Second-order bounds on the spatial extent of trans-HAsAsH

HAsAsH is a chain H–As–As–H with dihedral angle τ (0° is cis), with its middle bond along z, lying in the yz plane when planar. It has As–H = 1.54 Å, As–As = 2.26 Å, ∠HAsAs = 93° and τ = 180°. Ĥ is the Coulomb Hamiltonian of 10 electrons (58 more are frozen) in 9 orbitals: 11bu² 12bu² 12ag² 13ag² 5au² of Hartree–Fock (RHF) in cc-pVDZ, and the 4 virtual combinations closest to the STO-3G space. Its rounded integrals define a finite-basis problem, not the continuum one. Energies are in Eh, with totals counted from E(RHF) = −4469.489 Eh. The Fock levels are 11bu −0.702 (74% on As), 12bu −0.469 (77% on As), 12ag −0.449 (57% on As), 13ag −0.352 (94% on As), 5au −0.324 (100% on As), 5bg 0.058 (100% on As), 13bu 0.254 (91% on As), 14bu 0.370 and 14ag 0.370. Percentages are uncertified weights of orbitals on sets of like atoms and, below, of vectors in excitations i → a of the RHF determinant (only the largest are listed).

ψ is the lowest of 1402 ¹Ag states (in C₂h), and A is the spatial extent, Σr² over the 10 active electrons, about the centre of nuclear charge (in a₀²). Operators are projected on these states. Enclose ⟨A⟩ in ψ with a width quadratic in the error of the trial states φ: the normalized Møller–Plesset wavefunctions through a given order. A sharp floor under the second level may be used. Bounds are rounded outwards. Widths are taken from the printed bounds; other table entries, intermediate steps and diagnostics use unrounded values.

As exceptions, shares of the width and ratios quoted in the text come from the printed numbers. The bound s on the sine of φ's angle to ψ is rounded up.

The one-electron matrix of A has the rounded eigenvalues 5.61, 9.17, 10.24, 10.25, 10.67, 12.46, 15.32, 16.76 (×2). Filling the unrounded ones from either end with 5 pairs gives A₋ = 91.8 ≤ A ≤ A₊ = 144. The second ¹Ag level (45% 5au² → 5bg²), rounded down, is β = 0.257. A verified Cholesky factorization of Ĥ − β plus a rank-one term proves that only ψ lies below it (this step needs the whole matrix, and is not timed below). Let E and a be the means in φ, r = (Ĥ − E)φ, σ = ‖r‖ and f = (A − a)φ. By Temple and Eckart, the sine of φ's angle to ψ is at most s = σ/√(σ² + (β − E)²).

For x ⊥ φ, subtracting [Ĥ, |x⟩⟨φ| − |φ⟩⟨x|] from A leaves ⟨A⟩ unchanged since ψ is an eigenstate (the hypervirial theorem). In φ, the mean becomes a′ = a − 2⟨r, x⟩ and the spread ρ = ‖f − Kx‖, where K is Ĥ − E projected off φ. Splitting ψ along and across φ then puts ⟨A⟩ between a′ ∓ 2sρ + s²(A∓ − a′ ∓ 2σ‖x‖), and solving Kx ≈ f removes the term linear in s.

Order 4 has E = −0.0793 and σ = 0.01168, so s = 0.01168/√(0.01168² + 0.3363²) ≈ 0.035. It has a = 123.5635, ‖f‖ = 8.654 and ⟨r, f⟩ = 0.00464. On f, K has mean 0.68988 and root mean square 0.70701, so the best multiple is x = (0.68988/0.70701²) f = 1.38 f, with ρ = 8.654×√(1 − (0.68988/0.70701)²) ≈ 1.89. With x minimizing ρ among m vectors f, Kf, …:
m | ms | ρ | ‖x‖ | a′ | 2sρ | lower | upper
0 | – | 8.65 | 0 | 123.5635 | 0.600 | 122.9 | 124.2
1 | 11 | 1.89 | 11.9 | 123.5507 | 0.131 | 123.38 | 123.71
2 | 31 | 0.772 | 13.1 | 123.5472 | 0.0535 | 123.45 | 123.63
4 | 55 | 0.213 | 13.5 | 123.5477 | 0.0148 | 123.494 | 123.588
8 | 85 | 0.0171 | 13.5 | 123.5476 | 0.00119 | 123.507 | 123.574
16 | 140 | 0.000187 | 13.5 | 123.5476 | 1.30×10⁻⁵ | 123.508 | 123.573

At m = 8 the bounds are 123.5476 − 0.00119 − 0.00120×(31.75 + 0.32) and 123.5476 + 0.00119 + 0.00120×(20.45 + 0.32). The two terms in ρ are then 3.6% of the width, against 92% at m = 0. The last x is 34% 12bu → 13bu, 19% 11bu → 14bu and 12% 11bu → 13bu, and its largest contributions to a′ − a are −0.0042 (11bu → 14bu), −0.0032 (12bu 5au² → 5bg² 13bu) and 0.0031 (12bu → 14bu).

Diagonalization gives 123.54666, from which these errors are counted. Each row uses the first m within 15% of its best width, and the last column divides its width by 0.386, the distance from RHF's 123.933 to the uncertified true 123.547 (A₋ or A₊ marks a bound no better than that):
φ | dimension | σ | s | error of a | of the last a′ | width at m = 0 | m used | lower | upper | relative width
RHF | 1 | 0.270 | 0.725 | 0.39 | 0.099 | 51 | 2 | 100 | 142 | 110
order 1 | 72 | 0.102 | 0.300 | 0.28 | 0.021 | 16 | 4 | 120.2 | 125.9 | 15
order 2 | 734 | 0.0465 | 0.138 | 0.081 | 0.0094 | 5.9 | 8 | 122.9 | 124.0 | 2.8
order 3 | 1351 | 0.0229 | 0.0681 | 0.031 | 0.0030 | 2.7 | 8 | 123.39 | 123.66 | 0.70
order 4 | 1402 | 0.0117 | 0.0347 | 0.017 | 0.00092 | 1.3 | 8 | 123.507 | 123.574 | 0.17
order 6 | 1402 | 0.00323 | 0.00959 | 0.0063 | 8.2×10⁻⁵ | 0.35 | 8 | 123.5435 | 123.5490 | 0.014
order 8 | 1402 | 0.000919 | 0.00274 | 0.0019 | 7.0×10⁻⁶ | 0.095 | 16 | 123.54642 | 123.54682 | 0.0010

From order 1 to order 8, s falls 110-fold, the plain width 170-fold and the corrected one 14000-fold. The RHF value, 123.932701, is first excluded by order 3, and order 8 proves that correlation in this space lowers ⟨A⟩ by 0.38588 to 0.38629 a₀². Of the uncertified shift, −0.386, changes of occupation (chiefly 12ag −0.033, 13ag −0.031, 5au −0.098, 5bg +0.105 and 13bu +0.040) supply −0.194. The other −0.192 is off-diagonal, A_pq times the density matrix, with its largest terms from 11bu–14bu (2×3.90×(−0.0238) ≈ −0.19), 12bu–13bu (2×3.19×(−0.0228) ≈ −0.15) and 13ag–14ag (2×1.87×0.0225 ≈ 0.084).

Changing As–As from 2.26 Å, with new orbitals, order 8 gives:
As–As | RHF | range | s | m | ρ | a′ | lower | upper
2.00 Å | 114.57 | [83.6, 133.6] | 0.0015 | 16 | 9.5×10⁻⁵ | 114.32270 | 114.32263 | 114.32274
2.60 Å | 137.35 | [104.5, 159.6] | 0.0076 | 16 | 0.00094 | 136.7016 | 136.6997 | 136.7030
3.10 Å | 160.82 | [124.9, 187.1] | 0.027 | 16 | 0.0052 | 159.622 | 159.596 | 159.643
3.60 Å | 189.49 | [150, 220.1] | 0.092 | 16 | 0.011 | 187.62 | 187.30 | 187.90

So ⟨A⟩ rises at each step from 2.00 Å to 3.60 Å.